A moment hierarchy for spins 1 on a polyhedron of 6 triangles and 12 hexagons

All 29 sites have spin s = 1. H = Σ J Sᵢ·Sⱼ over 45 bonds:
J = 1 on the path 1–2–…–29, 1–11, 1–23, 2–8, 3–8, 4–24, 5–29, 6–18, 7–9, 10–17, 12–14, 13–22, 14–16, 15–20, 19–28, 21–26, 25–27, 27–29
It has 6.9×10¹³ states and 6 site symmetries. Enclose its ground-state energy E₀.

Bounds are rounded outwards (lower ones down, upper ones up). Gaps and percentages come from the printed bounds.

Luttinger–Tisza. As a matrix, J + diag(μ) ⪰ 0 for μ = 2.95 on {1,6,17,19,22,24}, 2.03 on {2,7,13,16,25,28}, 2.09 on {3,9,12,15,26,29}, 2.98 on {4,5,10,11,20,21}, 1.67 on {8,14,27} and 2.9 on {18,23}. Then H + ½Σ μSᵢ² is a sum of squares, and E₀ ≥ −½Σ μ s(s+1) = −½(6×2.95×2 + 6×2.03×2 + 6×2.09×2 + 6×2.98×2 + 3×1.67×2 + 2×2.9×2) ≥ −71.110. With s² instead, unentangled states have ⟨H⟩ ≥ −35.555.

Or split H into solvable pieces and their symmetry images, and add up the minima. S(A) sums the spins on the sites A:
  S₁·S(2,11,23) ≥ −1×(3 + 1) = −4 [6 images]
  0.5 S(2,3,8)² ≥ 0; likewise S(7,8,9)², S(12,13,14)², S(14,15,16)², S(25,26,27)² and S(27,28,29)²
  0.5 S₄·S(3,5) ≥ −0.5×1×(2 + 1) = −1.5; likewise S₅·S(4,29), S₁₀·S(9,11), S₁₁·S(10,12), S₂₀·S(15,21) and S₂₁·S(20,26)
  0.5 S₃·S₄ ≥ −0.5×1×(1 + 1) = −1; likewise S₅·S₂₉, S₉·S₁₀, S₁₁·S₁₂, S₁₅·S₂₀ and S₂₁·S₂₆
Pairs in several pieces get their full J: 2×0.5 = 1 on 3–4, 4–5 (and pairs equivalent by symmetry). Subtract the squares' s(s+1) terms, 9×2 = 18. So E₀ ≥ −6×4 − 6×1.5 − 6×1 − 18 = −57. Luttinger–Tisza's optimum would make S₁·S(2,11,23) ≈ −5.9, below its minimum.

Singlets on 1–2, 3–8, 4–24, 5–29, 6–18, 7–9, 10–17, 11–12, 13–22, 14–16, 15–20, 19–28, 21–26, 25–27 give E₀ ≤ −14×2 = −28.

Matrix-product states of spin 0 keeping 10, 30, 100 and 300 multiplets (57 s) certify E₀ ≤ −44.651, −45.829, −46.275 and −46.360. From below, minimize ⟨H⟩ over moments that obey ⟨O†O⟩ ≥ 0 for O in a growing span of operators, and two commutator conditions that any ground state meets. Quadratics are Sᵢ·Sⱼ, Sᵢ×Sⱼ and the symmetric traceless tensors SᵢᵃSⱼᵇ (also with i = j). Gaps are relative to the best trial energy, −46.360:
  the identity and the 29 spins, which is Luttinger–Tisza with the best μ (75 moments, <0.1 s): E₀ ≥ −71.066, gap 53%
  + quadratics on the 45 bonds (844 moments, 0.7 s): E₀ ≥ −48.995, gap 5.7%
  + ⟨[H, Sᵢ·Sⱼ×Sₖ]⟩ = 0 on connected sites, where it needs no new moments (844 moments, 0.5 s): no gain at this precision
  + ⟨[O†, [H, O]]⟩ ≥ 0 on bonds (851 moments, 1 s): no gain at this precision
So −1.6895 ≤ E₀/29 ≤ −1.5986. Entanglement gains at least −35.555 + 46.36 = 10.805, and the enclosure's width, 2.635, is 24% of that.

The quadratics gain 22.071 in reaching −48.995. That bound falls to −51.198 (10% of the gain lost) without Sᵢ·Sⱼ, falls to −64.013 (68% of the gain lost) without Sᵢ×Sⱼ and barely changes without the tensors.

Uncertified mean ⟨Sᵢ·Sⱼ⟩ in the last relaxation (trial state in brackets), for 60 of the 406 pairs:
  distance 1: −1.353 (−1.291) on 6 pairs like 1–2, −1.203 (−1.171) on 6 pairs like 1–11, −1.229 (−1.188) on 6 pairs like 1–23, −0.856 (−0.888) on 6 pairs like 2–3, −0.780 (−0.645) on 6 pairs like 2–8, −1.358 (−1.295) on 6 pairs like 3–4, −0.778 (−0.652) on 6 pairs like 3–8
  distance 2: 0.637 (0.650) on 6 pairs like 1–3
  distance 3: −0.687 (−0.668) on 6 pairs like 1–4
  distance 4: 0.572 (0.598) on 6 pairs like 1–5
The pieces' gap of 23% arises as the trial state's unrounded correlations give S₁·S(2,11,23) ≈ −3.65 against −4, 0.5 S(2,3,8)² ≈ 0.82 against 0, 0.5 S₄·S(3,5) ≈ −1.24 against −1.5 and 0.5 S₃·S₄ ≈ −0.65 against −1.

With ⟨H⟩ at most the trial energy, quadratics and commutators certify that in any ground state ⟨Sᵢ·Sⱼ⟩, averaged over the 6 pairs like 2–8, is in [−1.436, 0.36], which leaves its sign open. Likewise S(S+1) ≤ 80.4, so the total spin is at most 8.